Lowest level of a polyomino of 16 squares with free, repulsive and hard walls

A B C D E ·
F G H I J K
L M N O P ·

In the union of these 16 unit squares, a particle has the energy ∫|∇ψ|² + ∮αψ², so that ∂ψ/∂n + αψ = 0 on the boundary. Here α = ∞ (hard, ψ = 0) along the top of ABCDE and the right of E; α = 5 along the left of AFL, the right of P and the bottom of K; and α = 0 (free, or Neumann) on every other wall. Bound the lowest eigenvalue λ, in the continuum. How does λ respond to a change of one wall?

Bounds are rounded outwards (lower ones down, upper ones up). Gaps come from the printed bounds.

Along a straight run of squares, the energy per unit probability is at least the lowest level of an interval with the same length and end coefficients.

direction | runs | length | α at the ends | level ≥
along x | ABCDE | 5 | 5, ∞ | 0.365
along x | FGHIJK | 6 | 0, 5 | 0.064
along x | LMNOP | 5 | 5, 5 | 0.338
along y | AFL, BGM, CHN, DIO, EJP | 3 | 0, ∞ | 0.274
along y | K | 1 | 0, 5 | 1.726

No square's two runs are cheaper than F's, so slicing gives λ ≥ 0.338.

From above, try a piecewise bilinear ψ with these corner values:

 0  0  0  0  0  0  ·
 1  6  9  9  6  0  1
 2 11 16 16 11  2  0
 2 13 19 19 13  2  ·

Summed over A to P, ∫|∇ψ|² = (136 + 360 + 486 + 360 + 144 + 364 + 316 + 294 + 316 + 420 + 12 + 610 + 220 + 54 + 220 + 610)/6 = 2461/3 and ∫ψ² = (172 + 684 + 972 + 684 + 144 + 1078 + 4126 + 5772 + 4126 + 1020 + 24 + 2068 + 7942 + 11052 + 7942 + 2068)/36 = 24937/18. The integral of ψ² is 12 where α = 5. So λ ≤ 15846/24937 ≤ 0.6355.

Hersch's method gives each shared edge its own number p, and adds p∫ψ² over that edge to the energy on one side and −p∫ψ² on the other, which changes nothing in total. Each square then separates into intervals with these Robin coefficients at their ends (α at walls), and λ is at least the lowest square's level. The table gives each interval's two coefficients and its ground state, with rounded constants and coordinates measured within the square, and adds up the exact levels, each rounded down.

square | x ends: ground state | y ends: ground state | level ≥
A | (5, −0.702): sin(0.565x + 0.11) | (−0.906, ∞): sin(0.526(1−y)) | 0.319 + 0.276 = 0.595
B | (0.702, −0.193): cos(0.564x − 0.89) | (−0.906, ∞): sin(0.526(1−y)) | 0.318 + 0.276 = 0.594
C | (0.193, 0.134): cos(0.563x − 0.33) | (−0.906, ∞): sin(0.526(1−y)) | 0.317 + 0.276 = 0.593
D | (−0.134, 0.476): cos(0.499x + 0.26) | (−0.882, ∞): sin(0.588(1−y)) | 0.249 + 0.345 = 0.594
E | (−0.476, ∞): sin(1.19(1−x)) | (−1.26, ∞): sinh(0.907(1−y)) | 1.417 − 0.822 = 0.595
F | (5, −0.702): sin(0.565x + 0.11) | (−0.302, 0.906): sin(0.524(1−y) + 0.52) | 0.319 + 0.274 = 0.593
G | (0.702, −0.192): cos(0.565x − 0.89) | (−0.302, 0.906): sin(0.524(1−y) + 0.52) | 0.319 + 0.274 = 0.593
H | (0.192, 0.135): cos(0.564x − 0.33) | (−0.3, 0.906): sin(0.526(1−y) + 0.53) | 0.317 + 0.277 = 0.594
I | (−0.135, 0.585): cos(0.567x + 0.23) | (−0.295, 0.882): sin(0.522(1−y) + 0.53) | 0.321 + 0.272 = 0.593
J | (−0.585, 0.837): sinh(0.468(1−x) + 0.63) | (−0.043, 1.26): cos(0.902y + 0.048) | −0.220 + 0.813 = 0.593
K | (−0.837, 0): cosh(1.06(1−x)) | (5, 0): cos(1.31(1−y)) | −1.132 + 1.726 = 0.594
L | (5, −0.701): sin(0.568x + 0.11) | (0, 0.302): cos(0.523y) | 0.322 + 0.273 = 0.595
M | (0.701, −0.191): cos(0.566x − 0.89) | (0, 0.302): cos(0.523y) | 0.320 + 0.273 = 0.593
N | (0.191, 0.14): cos(0.567x − 0.32) | (0, 0.3): cos(0.522y) | 0.321 + 0.272 = 0.593
O | (−0.14, 0.601): cos(0.571x + 0.24) | (0, 0.295): cos(0.518y) | 0.325 + 0.268 = 0.593
P | (−0.601, 5): sin(0.743(1−x) + 0.15) | (0, 0.043): cos(0.206y) | 0.552 + 0.042 = 0.594

Hence λ ≥ 0.593, set by C, F, G, I, J, M, N and O. Subdividing tightens this. Each row below uses the optimal p on its grid for the lower bound, and Rayleigh–Ritz with piecewise biquadratic functions for the upper one. Graded parts grow as 1:3:5:… from both ends.

parts per side | numbers p | functions | lower | upper | gap/upper | time
1 | 23 | 70 | 0.594 | 0.610 | 2.6% | 6 ms
2 equal | 110 | 268 | 0.5997 | 0.6079 | 1.3% | 10 ms
4 graded | 476 | 1048 | 0.6031 | 0.6066 | 0.58% | 30 ms
8 graded | 1976 | 4144 | 0.6046 | 0.6060 | 0.23% | 0.1 s
16 graded | 8048 | 16480 | 0.60524 | 0.60580 | 0.092% | 0.7 s

With a single wall changed, the same two methods give these enclosures of λ, for seven of the eight walls.

wall | α | lower | upper
top of ABCDE | ∞ → 0 | 0.3404 | 0.3413
right of E | ∞ → 0 | 0.5871 | 0.5872
bottom of K | 5 → 0 | 0.5793 | 0.5827
right of K | 0 → ∞ | 0.6074 | 0.6081
top of K | 0 → ∞ | 0.6102 | 0.6104
left of AFL | 5 → 0 | 0.3634 | 0.3637
right of P | 5 → 0 | 0.4955 | 0.4977